Is there a gap in a chain of 4 species with biased exchange?

Each site of an infinite chain has the states |0⟩, |1⟩, |2⟩, |3⟩, and H = Σhᵢ, where hᵢ acts on 2 consecutive sites as P₁ + P₂ + P₃ + P₄ + P₅ + P₆, with orthogonal projectors on
P₁: 2|01⟩ − 3|10⟩
P₂: |02⟩ − 2|20⟩
P₃: 2|03⟩ − 3|30⟩
P₄: 2|12⟩ − |21⟩
P₅: 2|13⟩ − |31⟩
P₆: |23⟩ − 4|32⟩
Bound Δ, the infimum of the positive spectrum over all finite defects and domain walls between zero-energy states.

All bounds are rounded outwards (lower ones down, upper ones up). The factor after “at least” comes from the printed bounds, and is rounded down.

The moves conserve the counts N(1), N(2) and N(3). Up to period 3, the repeating patterns on which no term acts are 0, 1, 2 and 3.

Upper bounds. H maps a finite defect in such patterns only to other shapes and positions of it, and any positive level among these is at least Δ (z is the Bloch phase per step, tried at ±1). A search of hundreds of defects for low levels gave these examples:
- …222 3 222… only hops, in steps of 1. On it 17H = 17 − 4z − 4z⁻¹. At z = 1 this is 9/17.
- …000 2 000… only hops, in steps of 1. On it 5H = 5 − 2z − 2z⁻¹. At z = 1 this is 1/5.
- …000 1 000… only hops, in steps of 1. On it 13H = 13 − 6z − 6z⁻¹. At z = 1 this is 1/13.

On 3 sites, h₁+h₂ splits the strings on which it acts into connected classes. Those with the lowest nonzero levels are:
001 010 100 (and 3 more with this spectrum): [[4,−6,0], [−6,13,−6], [0,−6,9]]/13, eigenvalues 0, 7/13, 19/13
002 020 200 (and 5 more with this spectrum): [[1,−2,0], [−2,5,−2], [0,−2,4]]/5, eigenvalues 0, 3/5, 7/5
012 021 102 120 201 210: [[72,−26,−30,0,0,0], [−26,26,0,0,−26,0], [−30,0,58,−26,0,0], [0,0,−26,104,0,−26], [0,−26,0,0,72,−30], [0,0,0,−26,−30,58]]/65, characteristic polynomial x(x − 2)(325x² − 650x + 252)², eigenvalues 0, (65 − √949)/65 (×2), (65 + √949)/65 (×2), 2
013 031 103 130 301 310: [[72,−26,−30,0,0,0], [−26,33,0,0,−30,0], [−30,0,65,−30,0,0], [0,0,−30,97,0,−26], [0,−30,0,0,65,−30], [0,0,0,−26,−30,58]]/65, eigenvalues 0, 7/13 (×2), 19/13 (×2), 2
023 032 203 230 302 320: [[286,−260,−442,0,0,0], [−260,1380,0,0,−510,0], [−442,0,1224,−510,0,0], [0,0,−510,830,0,−260], [0,−510,0,0,986,−442], [0,0,0,−260,−442,1924]]/1105, characteristic polynomial x(x − 2)(221x² − 442x + 168)², eigenvalues 0, 0.510 (×2), 1.49 (×2), 2

Lower bounds. Let εₘ be the least nonzero level of m consecutive terms with open ends. Terms more than 1 apart commute, so their products are ≥ 0, and ‖h‖ ≤ 1. Squaring the block and adding its translates, as Knabe did, then gives Δ ≥ (mεₘ − 1)/(m − 1). Gosset and Mozgunov's weights j(m + 1 − j) on the terms give (35/32)(ε₅ − 1/7) at m = 5. A semidefinite program also finds a γ for which H² − γH splits into positive m-term pieces and positive distant products, so Δ ≥ γ.
m | largest matrix | εₘ ≥ | in the class of | Knabe | Gosset–Mozgunov | unknowns in the program | γ | seconds
2 | 6 | 0.5102 | 023 | 0.0204 | 0.0204 | 6 | 0.0769230 | 0.07
3 | 24 | 0.3232 | 0023 | none | 0.0322 | – | not run | 0.02
4 | 60 | 0.2352 | 00023 | none | 0.0419 | – | not run | 0.06
5 | 180 | 0.1874 | 000023 | none | 0.0487 | – | not run | 0.2

A short certificate, checked exactly, is M = {h₁,h₂} + ΣᵢΣ_P aᵢ(P) Pᵢ ≥ 0, where h = ΣP:
projector | a₁, a₂ | 1 − Σa
P₁, P₃ | 6/13, 6/13 | 1/13
P₂ | 2/3, 10/39 | 1/13
P₄, P₅, P₆ | 1/3, 23/39 | 1/13
The anticommutators have total weight 1 at distance 1, as in H², and farther terms commute and have products ≥ 0. So the translates of M add up to at most H² − (1/13)H, and Δ ≥ 1/13. On each class of connected states on which a term acts, M is
001 010 100 (and 3 more with this spectrum): [[24,−60,36], [−60,150,−90], [36,−90,54]]/169, eigenvalues 0 (×2), 228/169
002 020 200 (and 1 more with this spectrum): [[50,−178,156], [−178,642,−572], [156,−572,520]]/975, characteristic polynomial x(24375x² − 30300x + 224), eigenvalues 0, 0.00744, 1.24
012 021 102 120 201 210: eigenvalues 0, 0.0110, 0.0217, 1.43, 1.47, …
013 031 103 130 301 310: [[2804,−1222,−1836,540,468,0], [−1222,971,468,0,−1134,540], [−1836,468,2250,−2286,0,468], [540,0,−2286,4294,468,−1742], [468,−1134,0,468,2250,−1584], [0,540,468,−1742,−1584,1681]]/2535, eigenvalues 0 (×2), 0.0130, 228/169, 1.39, 2.87
023 032 203 230 302 320: eigenvalues 0, 0.00134, 0.0265, 1.46, 1.55, …
112 121 211 (and 3 more with this spectrum): [[460,−542,156], [−542,687,−208], [156,−208,65]]/975, characteristic polynomial x(24375x² − 30300x + 749), eigenvalues 0, 0.0252, 1.22
123 132 213 231 312 321: characteristic polynomial x(13x − 38)(24375x² − 30300x + 749)², eigenvalues 0, 0.0252 (×2), 1.22 (×2), 38/13
223 232 322 (and 1 more with this spectrum): [[391,−1720,624], [−1720,7725,−3380], [624,−3380,3536]]/11271, eigenvalues 0, 0.151, 0.883

The certificate meets the last defect's level, so Δ = 1/13 exactly. The level ε₅ exceeds Δ by a factor of at least 2.4.